Moment hierarchy for the spin-1/2 Heisenberg model on a bond-depleted simple cubic lattice, J = (0.8, −1, 0.8)

Spins 1/2 sit on an infinite simple cubic lattice with 4/9 of its bonds removed. Its 3D cell has six sites (A1 to A4, B1, B2), and A3(1,0,0) is A3 shifted by (1,0,0) cells. Each cell's ten bonds form three symmetry classes:
class 1, J₁ = 0.8: A1–A3, A1–A3(1,0,0), A2–A4, A2–A4(1,0,0) (making chains)
class 2, J₂ = −1: A1–B2, A2–B1, A3–B1(−1,0,−1), A4–B2(0,1,1) (making three-site paths)
class 3, J₃ = 0.8: A1–A2, A3–A4 (making dimers)
H = Σ J Sᵢ·Sⱼ counts each bond once, with ħ = 1. Bound the ground-state energy per site, e.

Bounds and proved ranges are rounded outwards (lower ends down, upper ends up), and a tiny safety margin can shift even round values. Gaps and percentages come from the printed numbers.

Let c₁, c₂, c₃ be the means of ⟨S·S⟩ over each class. Then e = (8/15)c₁ − (2/3)c₂ + (4/15)c₃. Adding angular momenta shows −c₂ ≥ −1/4 on a bond and 2c₁ + c₃ ≥ −5/4 on a three-arm star (A1, A2, A3, A3(1,0,0)). Multiplying by 2/3 and 4/15 and summing gives e ≥ −0.5000.

Any state bounds e from above. These repeat a unit along the given cell vectors, perhaps with commuting or disjoint gates on top, so that interval arithmetic can evaluate them on the infinite lattice.
optimized unit | repeated by | e ≤
six unentangled spins | (1,0,0) (0,1,0) (0,0,1) | −0.3666
six spins with 10 commuting gates exp(−iθSᶻSᶻ), one a bond, in local axes | (1,0,0) (0,1,0) (0,0,1) | −0.4211
two 12-site clusters | (2,0,0) (1,0,1) (0,2,0) | −0.4187
two 12-site clusters joined by two 4-site gates | (2,0,0) (1,0,1) (0,2,0) | −0.4279

The matrix ⟨P†Q⟩ over any list of operators is positive semidefinite in every state. A ground state averaged over symmetries keeps its energy, so entries can be equated under translations and 8 point operations, and many vanish or coincide by spin symmetries and time reversal. Optimizing over the remaining entries, or moments, is a semidefinite program, whose dual certificate is verified in interval arithmetic. Lists are centred on A1 and B1, with 1 included, and reach is the sum of an operator's sites' distances from the centre, in bonds. For example, with A1, A3, B2 as sites 0 to 2, the matrix's real part, summed over components, includes
P \ Q | S₀ | S₁ | S₂ | iS₀×S₁ | iS₀×S₂
S₀ | 3/4 | c₁ | c₂ | −c₁ | −c₂
S₁ | c₁ | 3/4 | ⟨S₁·S₂⟩ | c₁ | 0
S₂ | c₂ | ⟨S₁·S₂⟩ | 3/4 | 0 | c₂
iS₀×S₁ | −c₁ | c₁ | 0 | 3/8 − (1/2)c₁ | (1/2)⟨S₁·S₂⟩
iS₀×S₂ | −c₂ | 0 | c₂ | (1/2)⟨S₁·S₂⟩ | 3/8 − (1/2)c₂

rung | operators added (how many at each centre) | moments | e ≥ | relative gap to −0.4279 | uncertified c₁, c₂, c₃ | seconds
1 | Sᵢ to reach 1 (5+3) | 8 | −1.1001 | 157% | −0.75, 0.75, −0.75 | <0.1
2 | Sᵢ to reach 4 (52+43) | 164 | −1.1001 | 157% | −0.75, 0.75, −0.75 | <0.1
3 | Sᵢ·Sⱼ on bonds to reach 3 (14+8) | 194 | −0.5862 | 37% | −0.52, 0.25, −0.52 | <0.1
4 | Sᵢ×Sⱼ on bonds to reach 5 (30+26) | 411 | −0.4614 | 7.8% | −0.38, 0.24, −0.38 | 0.2
5 | rank-2 SᵢSⱼ on bonds to reach 3 (14+8) | 411 | −0.4614 | 7.8% | −0.38, 0.24, −0.38 | 0.3
6 | products of spins two steps apart to reach 2 (42+21) | 719 | −0.4496 | 5.1% | −0.37, 0.23, −0.38 | 0.5
7 | three-spin products to reach 4 (72+28) | 1381 | −0.4455 | 4.1% | −0.36, 0.23, −0.38 | 2
8 | Sᵢ to reach 5 (91+79); Sᵢ×Sⱼ on bonds to reach 7 (62+52); products of spins two steps apart to reach 4 (123+81); three-spin products to reach 5 (108+52) | 4414 | −0.4422 | 3.3% | −0.36, 0.23, −0.37 | 36
Rank 2 is the symmetric traceless part of the tensor product, and pairs two steps apart get all three products. Three-spin products live on connected triples, as Sᵢ(Sⱼ·Sₖ) and Sᵢ·(Sⱼ×Sₖ). The levels of a two-arm star require 2c₁ ≥ −1, but rungs 1, 2 and 3 have −1.50, −1.50 and −1.04. Rung 4 has −0.76.

Starting from rung 7's −0.4455, each group of operators is either dropped or extended by one shell, and the extensions' gains were used to choose rung 8:
operators | e ≥ if dropped | next reach (how many) | moments | e ≥ if extended
Sᵢ | −0.4506 | 5 (91+79) | 2042 | −0.4446
Sᵢ·Sⱼ on bonds | −0.4455 | 5 (30+26) | 1534 | −0.4455
Sᵢ×Sⱼ on bonds | −0.4504 | 7 (62+52) | 1957 | −0.4443
rank-2 SᵢSⱼ on bonds | −0.4455 | 5 (30+26) | 1534 | −0.4455
products of spins two steps apart | −0.4485 | 4 (123+81) | 2221 | −0.4441
three-spin products | −0.4496 | 5 (108+52) | 2172 | −0.4447
Dropping Sᵢ costs most, 0.0051 or 29% of that rung's gap. Of the extensions that were run, that of products of spins two steps apart gains most, 0.0014 or 8.0% of that rung's gap. Adding Sᵢ·Sⱼ on bonds gained 0.5139 at first, but none of that is lost by dropping them now.

Rung 8 raises the −0.5000 worked out above to −0.4422, with a separate certificate that isn't printed. So −0.4422 ≤ e ≤ −0.4279, which is 0.0613 to 0.0756 below the unentangled state's −0.3666. Quantum Monte Carlo on 1536 sites at temperature 1/40 gives an uncertified −0.4327 ± 0.0001, 66% of the way from the lower bound to the upper. Minimizing and maximizing a mean under rung 7 and e ≤ −0.4279 bounds it too.
symmetry-averaged mean | rung 8, uncertified | best trial state | proved range
c₁ | −0.360 | −0.347 | −0.424 to −0.266
c₂ | 0.226 | 0.219 | 0.179 to 0.248
c₃ | −0.374 | −0.364 | −0.522 to −0.211
S·S on A1–A4 (2 steps) | 0.230 | not run | ≥ 0.149
S·S on A1–A1(1,0,0) (2 steps) | 0.204 | not run | 0.071 to 0.247
S·S on A1–A2(1,0,0) (3 steps) | −0.202 | not run | −0.320 to −0.033
S·S on A1–B2(1,0,0) (3 steps) | 0.224 | not run | not run
S·S on A1–B1(0,−1,−1) (4 steps) | −0.231 | not run | not run

At other values of J₁, rung 7 and a state with commuting gates, its repeating unit and angles chosen afresh for each row, give these bounds, beside the rung's uncertified means:
J₁ | e ≥ | e ≤ | relative gap | c₁ | c₂ | c₃ | S·S on A1–A4
0.2 | −0.3242 | −0.3056 | 6.1% | −0.20 | 0.22 | −0.56 | 0.17
0.4 | −0.3572 | −0.3383 | 5.6% | −0.29 | 0.23 | −0.48 | 0.22
0.6 | −0.3988 | −0.3775 | 5.6% | −0.33 | 0.23 | −0.42 | 0.23
1 | −0.4952 | −0.4674 | 5.9% | −0.38 | 0.22 | −0.34 | 0.23
1.2 | −0.5472 | −0.5157 | 6.1% | −0.40 | 0.22 | −0.31 | 0.22
1.6 | −0.6552 | −0.6157 | 6.4% | −0.41 | 0.21 | −0.27 | 0.20